LiH³⁺ at a bond length of 4, 5dδ state: a lower bound for an excited state, by cutting at its nodes

An electron moves around two fixed nuclei on the z axis: A, of charge 3, at z = −2, and B, of charge 1, at z = 2. Its distances are a from A and b from B. In atomic units, without the constant Coulomb energy between A and B,
  H = −∇²/2 + V, with V = −3/a − 1/b.
Use the prolate spheroidal coordinates λ = (a + b)/4 and μ = (a − b)/4, and let p = λ² − μ², so that λ ≥ 1, −1 ≤ μ ≤ 1 and V = μ/p − 2λ/p. The eigenfunctions with angular momentum 2 about the axis can be taken to be (x + iy)² times a function of λ times a function of μ. E is the energy of the one with two nodes in λ and no nodes in μ, named here by its united-atom limit. Numerically, E ≈ −0.280225 (computed). The task is to prove E ≥ −0.2806 without a basis set.

With the factor (x + iy)² taken out, 8p(H + 0.2806) acts as the sum of
  L = −(λ² − 1)∂²/∂λ² − 6λ∂/∂λ + 2.2448λ² − 16λ and
  M = −(1 − μ²)∂²/∂μ² + 6μ∂/∂μ + 8μ − 2.2448μ².
Let F be L's eigenvalue with two nodes, and G be M's with no nodes. If −0.2806 is replaced by a higher energy, F + G falls, because p > 0, and it vanishes at E. So the claim is that F + G ≥ 0. Numerically F ≈ 1.9196 and G ≈ −1.8837, so the two lower bounds can afford to lose 0.0359 between them.

To bound an eigenvalue with n nodes, cut the range at any n points. Vanishing there is n conditions, so by the min–max principle the eigenvalue is at least the lowest of the pieces' own lowest eigenvalues, for functions that vanish at the cuts. Nothing is lost if the cuts are at the true nodes. By Barta's inequality, a piece's lowest eigenvalue is at least the infimum of w = Lφ/φ, or Mφ/φ, for any smooth φ that is positive inside it. Take φ to be exp(−S) times a factor that vanishes at the cuts, with separate coefficients in S on each piece. Each round works on one variable, and first tries moving its cuts, if any are free to move. If there are none, or that wins back too little of the loss, it adds a term instead. The terms to try are drawn at random from a short list, with some constants sized from the computed mean of λ on its outermost piece. They are judged by the total over the pieces, since moving the cuts can share out a gain. Optimized values are only computed. The losses come from the printed numbers, as does the final percentage, which is rounded up.

A hydrogen-like 5d orbital with this energy has its radial nodes at r ≈ 2.91 and 6.44. At that distance from the axis in the midplane, λ = √(1 + 0.25r²), so first cut at λ = 1.8 and 3.4. With only λ in S, some piece has no bound (computed), so include ln(λ) too.
On 1 ≤ λ ≤ 1.8, with φ = (1.8 − λ) exp(−αλ − β ln(λ)),
  w = −β(λ² − 1)/λ² + 6β + (6α − 16)λ + 2.2448λ² − 2β(λ² − 1)/(λ(1.8 − λ)) − 2α(λ² − 1)/(1.8 − λ) + 6λ/(1.8 − λ) − (β/λ + α)²(λ² − 1).
The best choice is α ≈ 2.49 and β ≈ −0.371, for which inf w ≈ 6.4.
On 1.8 ≤ λ ≤ 3.4, with φ = (3.4 − λ)(λ − 1.8) exp(−αλ − β ln(λ)),
  w = −β(λ² − 1)/λ² + 6β + (6α − 16)λ + 2.2448λ² + 2β(5.2 − 2λ)(λ² − 1)/(λ(3.4 − λ)(λ − 1.8)) − (2 + 31.2λ − 14λ²)/((3.4 − λ)(λ − 1.8)) + 2α(5.2 − 2λ)(λ² − 1)/((3.4 − λ)(λ − 1.8)) − (β/λ + α)²(λ² − 1).
The best choice is α ≈ 1.191 and β ≈ 1.071, for which inf w ≈ 0.9.
On λ ≥ 3.4, with φ = (λ − 3.4) exp(−αλ − β ln(λ)),
  w = −β(λ² − 1)/λ² + 6β + (6α − 16)λ + 2.2448λ² + 2β(λ² − 1)/(λ(λ − 3.4)) + 2α(λ² − 1)/(λ − 3.4) − 6λ/(λ − 3.4) − (β/λ + α)²(λ² − 1).
The best choice is α ≈ 1.498 and β ≈ −1.523, for which inf w ≈ −3.7.

μ needs no cut.
On −1 ≤ μ ≤ 1, with φ = exp(−αμ),
  w = −α²(1 − μ²) + (8 − 6α)μ − 2.2448μ².
The best choice is α ≈ 1.3333, for which inf w ≈ −2.24.

Round 1. The bounds lose 5.6 on F and 0.36 on G, so work on F. The lowest piece is λ ≥ 3.4. A piece's level rises as it shrinks, so adjust the cuts numerically, towards equal bounds. Rounded, the new cuts are at λ = 2.051 and 3.834, and inf w on the pieces is 1.58, 1.55 and 1.57.

Round 2. The bounds lose 0.37 on F and 0.36 on G, so work on F. An attempt to move the cuts gains little. The piece whose bound is furthest below its own computed level is λ ≥ 3.834, where the best S is about 1.4982λ − 1.9 ln(λ), for which w is 22.89, 2.19, 2.43, 8.85 and 22.74 at λ = 4, 4.8, 6.5, 10.7 and 19. Try another term in S:
  term | inf w on each piece
  ln(1 + λ) | 1.68, 1.56, 2.51
  ln(5 + λ) | 1.69, 1.55, 2.48
  λ³ | 1.69, 1.55, 1.57
  1/(1 + λ) | 1.67, 1.55, 2.49
On the unbounded piece, λ² or λ³ would send w to −∞, so neither is ever used there, and the last entry in such a row is just the old bound.
Keep ln(1 + λ), which has the highest total, so that S = αλ + β ln(λ) + γ ln(1 + λ).

Round 3. The bounds lose 0.36 on F and 0.36 on G, so work on F. The lowest piece is 2.051 ≤ λ ≤ 3.834. A piece's level rises as it shrinks, so adjust the cuts numerically, towards equal bounds. Rounded, the new cuts are at λ = 2.0374 and 3.7924, and inf w on the pieces is 1.8940, 1.8945 and 1.8934.

Round 4. The bounds lose 0.026 on F and 0.36 on G, so work on G. The best S is about 1.3333μ, for which w is −2.16, −1.89, −1.78, −1.85 and −2.08 at μ = −0.9, −0.5, 0, 0.4 and 0.8. Try another term in S:
  term | inf w
  ln(2 − μ) | −1.8871
  1/(2 − μ) | −1.8944
  1/(2 + μ) | −1.9701
  μ² | −1.9039
  μ⁶ | −2.0048
Keep ln(2 − μ), so that S = αμ + β ln(2 − μ).

The bounds are now about 1.8934 and −1.8871, whose sum is safely positive. So it is enough to prove F ≥ 1.89 and G ≥ −1.89. On each piece, try subsets of the terms, and keep the fewest that leave room for rounding. Round their coefficients one at a time, optimizing the rest again. With these rounded coefficients, each piece's inequality is one for a polynomial on an interval, and is proved by Bernstein subdivision:
  1 ≤ λ ≤ 2.0374: φ = (2.0374 − λ) exp(−S) with S = 2.972λ + 1.2 ln(λ) − 5 ln(1 + λ) gives w ≥ 1.89
  2.0374 ≤ λ ≤ 3.7924: φ = (3.7924 − λ)(λ − 2.0374) exp(−S) with S = 1.4983λ − 0.06 ln(λ) − 0.3 ln(1 + λ) gives w ≥ 1.89
  λ ≥ 3.7924: φ = (λ − 3.7924) exp(−S) with S = 1.3503λ − 12.08 ln(λ) + 13 ln(1 + λ) gives w ≥ 1.89
  −1 ≤ μ ≤ 1: φ = exp(−S) with S = 1.48μ + 0.26 ln(2 − μ) gives w ≥ −1.89
Hence F + G ≥ 0, and E ≥ −0.2806, which is within 0.14% of the computed E.